The saturation field of a Heisenberg magnet on a graph of five sites and six bonds

Site i has spin sᵢ and spin vector Sᵢ (ħ = 1). When −BΣᵢ Sᵢᶻ is added, the fully polarized state is a ground state exactly when B ≥ B*. Enclose B* for
  (a) H = S₁·S₂ + S₁·S₃ + S₂·S₃ + S₂·S₄ + S₃·S₄ + S₄·S₅, with spin 5/2 on site 1; 1/2 on sites 2, 3, 4 and 5
  (b) H = 2S₁·S₂ + 2S₁·S₃ + 3S₂·S₃ + 2S₂·S₄ + 2S₃·S₄ + 3S₄·S₅, with all spins 1
  (c) H = S₁·S₂ + S₁·S₃ + S₂·S₃ + S₂·S₄ + S₃·S₄ + S₄·S₅, with all spins 3/2

Bounds are rounded outwards (lower ones down, upper ones up). Percentages come from the rounded numbers as printed.

(a) Put nᵢ = sᵢ − Sᵢᶻ ≥ 0 and let J be the couplings. Counted from the polarized state, the energy is Σ Jnᵢnⱼ + Σ (B − Σⱼ Jsⱼ)nᵢ plus the transverse exchange. With |A|² = A†A, that exchange is the cross part of W/2, where
  W = (1/30)|2S₄⁺ + 15S₅⁺|² + (1/130)|13S₁⁺ + 10S₂⁺ + 10S₃⁺|² + (1/494)|19S₂⁺ + 6S₃⁺ + 26S₄⁺|² + (1/950)|25S₃⁺ + 26S₄⁺|² + (493/150)|S₄⁺|².
The rest of W is Σ κᵢSᵢ⁻Sᵢ⁺, and Sᵢ⁻Sᵢ⁺ = nᵢ(2sᵢ + 1 − nᵢ) ≤ 2sᵢnᵢ. Both W and Σ Jnᵢnⱼ are nonnegative and can be dropped. So no number of flips lowers the energy once B ≥ Σⱼ Jsⱼ + κᵢsᵢ at every site:
site | Σⱼ Jsⱼ | κᵢ | field
1 | 1 | 13/10 | 17/4
2 | 7/2 | 10/13 + 19/26 = 3/2 | 17/4
3 | 7/2 | 10/13 + 18/247 + 25/38 = 3/2 | 17/4
4 | 3/2 | 2/15 + 26/19 + 338/475 + 493/150 = 11/2 | 17/4
5 | 1/2 | 15/2 | 17/4
So B* ≤ 17/4.

One magnon, made by Σ uᵢSᵢ⁻, lowers the energy if B < Σ Jsᵢsⱼ(uᵢ − uⱼ)²/Σ sᵢuᵢ². With u = (−1, 3, 3, −1, 0),
  B* ≥ [3·4² + (1/4)·1²]/[3·1² + 3²] = 193/48 ≥ 4.0208.

Hence 4.0208 ≤ B* ≤ 4.25, a gap of 5.7% of the lower bound. Numerically (uncertified) B* ≈ 4.0288, so the upper bound has 97% of the slack.

(b) Now
  W = (1/7)|3S₄⁺ + 7S₅⁺|² + (2/3)|3S₁⁺ + S₂⁺ + S₃⁺|² + (1/21)|7S₂⁺ + 7S₃⁺ + 6S₄⁺|².
It is enough that B reach these fields:
site | Σⱼ Jsⱼ | κᵢ | field
1 | 4 | 6 | 10
2 | 7 | 2/3 + 7/3 = 3 | 10
3 | 7 | 2/3 + 7/3 = 3 | 10
4 | 7 | 9/7 + 12/7 = 3 | 10
5 | 3 | 7 | 10
So B* ≤ 10.

With u = (0, 1, −1, 0, 0),
  B* ≥ [8·1² + 3·2²]/[2·1²] = 10. The bounds meet, so B* = 10.

(c) Now
  W = (1/14)|2S₄⁺ + 7S₅⁺|² + (1/10)|5S₁⁺ + 2S₂⁺ + 2S₃⁺|² + (1/110)|11S₂⁺ + 6S₃⁺ + 10S₄⁺|² + (1/374)|17S₃⁺ + 10S₄⁺|² + (9/238)|S₄⁺|².
It is enough that B reach these fields:
site | Σⱼ Jsⱼ | κᵢ | field
1 | 3 | 5/2 | 27/4
2 | 9/2 | 2/5 + 11/10 = 3/2 | 27/4
3 | 9/2 | 2/5 + 18/55 + 17/22 = 3/2 | 27/4
4 | 9/2 | 2/7 + 10/11 + 50/187 + 9/238 = 3/2 | 27/4
5 | 3/2 | 7/2 | 27/4
So B* ≤ 27/4.

With u = (3, −4, −4, 7, −2),
  B* ≥ [(9/2)·7² + (9/2)·11² + (9/4)·9²]/[(3/2)·3² + 3·4² + (3/2)·7² + (3/2)·2²] = 1263/188 ≥ 6.7180.

Hence 6.7180 ≤ B* ≤ 6.75, a gap of 0.48% of the lower bound. Numerically B* ≈ 6.7218, so the upper bound has 88% of the slack.